Building the Kantorovich potential of three electrons on 10 sites of a square lattice

A finite lattice model has three electrons, at most one per site. The sites are A (2,0), B (4,0), C (1,1), D (2,1), E (3,1), F (0,2), G (1,2), H (2,2), J (3,2), K (4,2):

      A   B
    C D E
  F G H J K

The gate-screened pair energy 120(1/r − 1/√(r² + 9)) is rounded to w = 82, 49, 27, 22, 13, 12, 10, 8, 6, 5 at squared distances r² = 1, 2, 4, 5, 8, 9, 10, 13, 16, 20. The mean occupations are ρ = A 0.2, B 0.2, C 0.15, D 0.35, E 0.6, F 0.1, G 0.15, H 0.3, J 0.65, K 0.3. A plan is a mixture of configurations (lists of occupied sites) with these means, and V is the least mean repulsion of any plan. No quantum state with these occupations has less.

The pair energies are
   B  C  D  E  F  G  H  J  K
A 27 49 82 49 13 22 27 22 13
B    10 22 49  5  8 13 22 27
C       82 27 49 82 49 22 10
D          82 22 49 82 49 22
E             10 22 49 82 49
F                82 27 12  6
G                   82 27 12
H                      82 27
J                         82

Given any potential u on the sites, call a configuration's repulsion minus its sum of u its net energy. If c is the lowest of the 120 net energies, averaging gives V ≥ c + Σ u_i ρ_i. Start from the Hartree potential Σ_{j≠i} w_ij ρ_j, rounded: u = A 102, B 72, C 106, D 155, E 139, F 55, G 103, H 150, J 133, K 110. The lowest is AHK, with c = 67 − 102 − 150 − 110 = −295, so V ≥ −295 + 373.75 = 78.75.

If every lowest configuration has at most k electrons in a set S, but ρ(S) > k, raising u on S by δ gains δ(ρ(S) − k), until a fuller configuration ties. Each step scans many sets for an S with a large gain. It lists the configurations that are lowest, then one that ties with them soonest and its present net energy.
1. S = EJ has ρ = 1.25 but gets none from AHK. EHK has 1 there, at 125 − 139 − 150 − 110 = −274, so δ = 21. Now u = (102, 72, 106, 155, 160, 55, 103, 150, 154, 110), c = −295, V ≥ 105.
2. S = ADEFJ has ρ = 1.9 but gets 1 from AHK, EHK. CEJ has 2 there, at 131 − 106 − 160 − 154 = −289, so δ = 6. Now u = (108, 72, 106, 161, 166, 61, 103, 150, 160, 110), c = −301, V ≥ 110.4.
3. S = ADEJK has ρ = 2.1 but gets 2 from AHK, CEJ, EHK. DEK has 3 there, at 153 − 161 − 166 − 110 = −284, so δ = 17. Now u = (125, 72, 106, 178, 183, 61, 103, 150, 177, 127), c = −335, V ≥ 112.1.
4. S = DFGHJ has ρ = 1.55 but gets 1 from AHK, CEJ, DEK, EHK. AGJ has 2 there, at 71 − 125 − 103 − 177 = −334, so δ = 1. Now u = (125, 72, 106, 179, 183, 62, 104, 151, 178, 127), c = −336, V ≥ 112.65.
5. S = ABEF has ρ = 1.1 but gets at most 1 from AGJ, AHK, BDJ, CEJ, DEK, DFJ, DGJ, EHK. AEH has 2 there, at 125 − 125 − 183 − 151 = −334, so δ = 2. Now u = (127, 74, 106, 179, 185, 64, 104, 151, 178, 127), c = −338, V ≥ 112.85.
6. S = BEFG has ρ = 1.05 but gets at most 1 from AEH, AGJ, AHK, BDJ, CEJ, DEK, DFJ, EHK. EGJ has 2 there, at 131 − 185 − 104 − 178 = −336, so δ = 2. Now u = (127, 76, 106, 179, 187, 66, 106, 151, 178, 127), c = −340, V ≥ 112.95.
7. S = ABEFJK has ρ = 2.05 but gets 2 from AEH, AGJ, BDJ, CEJ, DEK, DFJ, EGJ, EHK. AEJ has 3 there, at 153 − 127 − 187 − 178 = −339, so δ = 1. Now u = (128, 77, 106, 179, 188, 67, 106, 151, 179, 128), c = −342, V ≥ 113.

The lowest configurations can now be mixed into ρ, and such a plan attains the bound:
probability | configuration | repulsion | sum of u
0.25 | EHK | 49 + 49 + 27 = 125 | 467
0.2 | BDJ | 22 + 22 + 49 = 93 | 435
0.15 | CEJ | 27 + 22 + 82 = 131 | 473
0.1 | AGJ | 22 + 22 + 27 = 71 | 413
0.1 | DFJ | 22 + 49 + 12 = 83 | 425
0.05 | AEH | 49 + 27 + 49 = 125 | 467
0.05 | AEJ | 49 + 22 + 82 = 153 | 495
0.05 | DEK | 82 + 22 + 49 = 153 | 495
0.05 | EGJ | 22 + 82 + 27 = 131 | 473
Hence V = 0.25·125 + 0.2·93 + 0.15·131 + 0.1·71 + 0.1·83 + 0.05·125 + 0.05·153 + 0.05·153 + 0.05·131 = 113, which is 73.89 below the mean field, Σ_{i<j} w_ij ρ_i ρ_j ≈ 186.89. Relative to that 73.89, the gap was 46% initially, 3.5% after step 2, 0.47% after step 4 and 0.068% after step 6.

A state with this density exceeds V by its mean net energy above c. The next configurations are AHK (2 above), DGJ (3 above), EGK (3 above), CEK (6 above), ADJ (9 above) and AEK (9 above), which ties with two others. So any state with this density, quantum or classical, whose repulsion is at most 113.2 has at least 90% of its probability on the nine lowest ones.